A quadrilateral in the magnetic field B = 1.5

The vertices are (0, 0), (7, 1), (7, 3) and (3, 4). Bound the lowest eigenvalue λ₁ of the continuum (−i∇ − A)², with curl A = B and hard walls.

Bounds, including that on |A|, are rounded outwards (lower ones down, upper ones up). Percentages come from the printed bounds.

The flux is 1.5×16.5/2π = 3.94 quanta. Take A = B(0.1x − 0.7y + 1.1, 0.3x − 0.1y − 1).

corner | A/B | squared
(0, 0) | (1.1, −1) | 2.21
(7, 1) | (1.1, 1) | 2.21
(7, 3) | (−0.3, 0.8) | 0.73
(3, 4) | (−1.4, −0.5) | 2.21

So |A| ≤ 1.49B, and by the triangle inequality no √λₙ moves faster than 1.49 per unit of B. If the bound so carried for level n exceeds Ritz value n − 1, Lehmann–Goerisch restores tight lower bounds below n. Each step thus spends at least one level. At B = 0, where Lehmann–Goerisch starts the chain from Liu's bound on a higher level, 1.4800 ≤ λ₁ ≤ 1.4801. Each row carries one bound to the next field, checks it against the Ritz value below it, and encloses λ₁ there.

at the old B | new B | carried bound | Ritz | λ₁
λ₂₈ ≥ 26.61 | 0.01 | (√26.61 − 0.0149)² ≥ 26.45 | λ₂₇ ≤ 25.09 | 1.480 to 1.481
λ₂₆ ≥ 24.40 | 0.02 | (√24.40 − 0.0149)² ≥ 24.25 | λ₂₅ ≤ 23.73 | 1.480 to 1.481
λ₂₄ ≥ 22.97 | 0.03 | (√22.97 − 0.0149)² ≥ 22.82 | λ₂₃ ≤ 22.15 | 1.480 to 1.481
λ₂₃ ≥ 21.96 | 0.05 | (√21.96 − 0.0298)² ≥ 21.68 | λ₂₂ ≤ 21.18 | 1.480 to 1.481
λ₂₂ ≥ 20.99 | 0.09 | (√20.99 − 0.0596)² ≥ 20.44 | λ₂₁ ≤ 19.98 | 1.481 to 1.482
λ₂₀ ≥ 19.63 | 0.1 | (√19.63 − 0.0149)² ≥ 19.49 | λ₁₉ ≤ 18.99 | 1.482 to 1.483
λ₁₉ ≥ 18.83 | 0.21 | (√18.83 − 0.1639)² ≥ 17.43 | λ₁₈ ≤ 17.23 | 1.489 to 1.490
λ₁₈ ≥ 17.06 | 0.23 | (√17.06 − 0.0298)² ≥ 16.81 | λ₁₇ ≤ 16.69 | 1.491 to 1.492
λ₁₆ ≥ 16.30 | 0.32 | (√16.30 − 0.1341)² ≥ 15.23 | λ₁₅ ≤ 15.07 | 1.501 to 1.502
λ₁₅ ≥ 14.97 | 0.36 | (√14.97 − 0.0596)² ≥ 14.51 | λ₁₄ ≤ 14.31 | 1.507 to 1.508
λ₁₄ ≥ 14.24 | 0.43 | (√14.24 − 0.1043)² ≥ 13.46 | λ₁₃ ≤ 13.35 | 1.519 to 1.520
λ₁₃ ≥ 13.28 | 0.52 | (√13.28 − 0.1341)² ≥ 12.32 | λ₁₂ ≤ 12.23 | 1.537 to 1.538
λ₁₂ ≥ 12.15 | 0.55 | (√12.15 − 0.0447)² ≥ 11.84 | λ₁₁ ≤ 11.78 | 1.544 to 1.545
λ₁₁ ≥ 11.71 | 0.68 | (√11.71 − 0.1937)² ≥ 10.42 | λ₁₀ ≤ 10.32 | 1.577 to 1.578
λ₁₀ ≥ 10.29 | 0.74 | (√10.29 − 0.0894)² ≥ 9.724 | λ₉ ≤ 9.661 | 1.595 to 1.596
λ₉ ≥ 9.636 | 0.8 | (√9.636 − 0.0894)² ≥ 9.088 | λ₈ ≤ 8.989 | 1.614 to 1.615
λ₈ ≥ 8.973 | 0.94 | (√8.973 − 0.2086)² ≥ 7.766 | λ₇ ≤ 7.664 | 1.664 to 1.665
λ₇ ≥ 7.660 | 1.03 | (√7.660 − 0.1341)² ≥ 6.935 | λ₆ ≤ 6.880 | 1.701 to 1.702
λ₆ ≥ 6.872 | 1.16 | (√6.872 − 0.1937)² ≥ 5.893 | λ₅ ≤ 5.865 | 1.758 to 1.759
λ₅ ≥ 5.860 | 1.27 | (√5.860 − 0.1639)² ≥ 5.093 | λ₄ ≤ 5.021 | 1.812 to 1.813
λ₄ ≥ 5.017 | 1.48 | (√5.017 − 0.3129)² ≥ 3.713 | λ₃ ≤ 3.673 | 1.925 to 1.926
λ₃ ≥ 3.670 | 1.5 | (√3.670 − 0.0298)² ≥ 3.556 | λ₂ ≤ 2.669 | 1.93698 to 1.93700

After 22 steps with 631 quintic functions (7.0 s), 1.93698 ≤ λ₁ ≤ 1.93700, a width of 0.0044% of the magnetic shift, which is about 1.93700 − 1.4800 = 0.457. Also 2.668 ≤ λ₂ ≤ 2.669. The Landau bound λ₁ ≥ B reaches 77% of λ₁, and the diamagnetic bound, which is the field-free 1.4800, reaches 76%. Uncertified, the field-free state has the position covariance C ≈ [0.814, 0.054; 0.054, 0.315], so its shift B² det C/tr C ≈ 0.505 in the best linear gauge is 1.11 times the true one.